Exactly solvable pieces for the spin-1/2 Heisenberg model on the bilayer honeycomb lattice, J = (1, 1/4)

Spins 1/2 sit on the infinite bilayer honeycomb lattice. Its 2D cell has four sites (A1 to A4), and A2(−1,0) is A2 shifted by (−1,0) cells. Each cell's eight bonds form two symmetry classes:
class 1, J₁ = 1: A1–A2, A1–A2(−1,0), A1–A2(0,−1), A3–A4, A3–A4(1,0), A3–A4(0,1) (in a layer, making separate nets)
class 2, J₂ = 1/4: A1–A4, A2–A3 (rungs, making dimers)
H = Σ J Sᵢ·Sⱼ counts each bond once, with ħ = 1. Bound the ground-state energy per site, e.

Decimal bounds are rounded outwards (lower ones down, upper ones up). Gaps and percentages come from the printed numbers.

Let cₖ be the mean of ⟨S·S⟩ over class k. The classes have 3/2 and 1/2 bonds per site, so e = (3/2)c₁ + (1/8)c₂. An operator inequality on a small piece, averaged over its symmetry copies, constrains c₁ and c₂ in any state. Minimizing e under such constraints gives a lower bound. A piece's sites are numbered as listed, and a sum of spins shares its letter with its quantum number.

Single bonds allow −3/4 ≤ c₁, c₂ ≤ 1/4, so e ≥ −39/32, with the optimum c = (−3/4, −3/4).

Stars.
(a) On the three-arm star {A1, A2, A2(−1,0), A2(0,−1)}, K = S₂+S₃+S₄ and T = S₁+K give S₁·K = (1/2)T(T+1) − (1/2)K(K+1) − 3/8, with minimum −5/4 at (K, T) = (3/2, 1) (next −3/4 at (1/2, 0), then 1/4 at (1/2, 1)). Its three bonds of class 1 give 3c₁ ≥ −5/4, which the last optimum's −9/4 violates.
(b) On the four-arm star {A1, A2, A4, A2(−1,0), A2(0,−1)}, K = S₂+S₃+S₄+S₅ and T = S₁+K give S₁·K = (1/2)T(T+1) − (1/2)K(K+1) − 3/8, with minimum −3/2 at (K, T) = (2, 3/2) (next −1 at (1, 1/2), then 0 at (0, 1/2)). Its bonds 1–2, 1–4, 1–5 (class 1) and 1–3 (class 2) give 3c₁ + c₂ ≥ −3/2, which the last optimum's −3 violates.
By (a) and (b), e = (3/8)(3c₁) + (1/8)(3c₁ + c₂) ≥ −15/32 − 3/16 = −21/32, now at c = (−5/12, −1/4).

Complete multipartite pieces.
(c) On the square {A1, A3, A2, A4} (opposite corners first), K = S₁+S₂, L = S₃+S₄ and T = K+L give K·L = (1/2)T(T+1) − (1/2)L(L+1) − (1/2)K(K+1), with minimum −2 at (K, L, T) = (1, 1, 0) (next −1 at (1, 1, 1)). Its bonds 1–3, 2–4 (class 1) and 1–4, 2–3 (class 2) give 2c₁ + 2c₂ ≥ −2, which the last optimum's −4/3 satisfies.
They gain nothing, as c = (−5/12, −1/4) still satisfies the one inequality kept for these pieces.

Trial states give upper bounds.
Put A2 and A4 down and A1 and A3 up in every cell. Then 6 of 6 and 2 of 2 bonds are antiparallel, so c = (−1/4, −1/4) and e ≤ −13/32 = −0.40625.
On each antiparallel bond of class 1, with i up and j down, now apply exp(−2iθ SˣᵢSʸⱼ), and write s = sin θ, u = cos θ. These gates commute, and a partner of spin S shortens a site's mean spin by u^(2S). Summing 2S over a site's partners gives m = 3. With g = uᵐ⁻¹, a gated bond's ⟨S·S⟩ is multiplied by gᵢgⱼ + s(gᵢ + gⱼ), and any other's by u^(2S) for each partner that its ends don't share:
  c₁ = −(1/4)u⁴ − (1/2)su²
  c₂ = −(1/4)u⁶
At s = 0.34, c ≈ (−0.3459, −0.1729) and e ≤ −0.5404.

Each row keeps the pieces above it, except in the last column. Gaps run from the exact fractions above to the −0.5404 of the gated state, relative to its magnitude.
pieces added | inequalities kept for these pieces (the strongest for each left side) | e ≥ | gap | e ≥ from these and single bonds
single bonds | 4 | −1.2188 | 126% | −1.2188
stars | 4 | −0.6563 | 21% | −0.6563
complete multipartite pieces | 1 | −0.6563 | 21% | −1.1563
The last column also rests on:
  for complete multipartite pieces, e = (11/8)c₁ + (1/16)(2c₁ + 2c₂) ≥ −33/32 − 1/8 = −37/32
Of the inequalities kept in all rows together, two aren't printed above, as no bound in the table needs them.

So −0.6563 ≤ e ≤ −0.5404. The gated state leaves slack 0.2123 in (a) and 0.2894 in (b). Multiplied by 3/8 and 1/8, that is 69% and 31% of the gap of 0.1159. With e ≤ −0.5404, the inequalities above force −0.417 ≤ c₁ ≤ −0.313; c₂ ≥ −0.559. Separable pairs have c₁ ≥ −1/4, so there are entangled bonds in class 1.

Varying J₂ alone needs no new inequality. The bound is then a broken line:
J₂ | optimal c | e ≥
0 to 1 | (−5/12, −1/4) | −5/8 − (1/8)J₂
1 to 2 | (−1/4, −3/4) | −3/8 − (3/8)J₂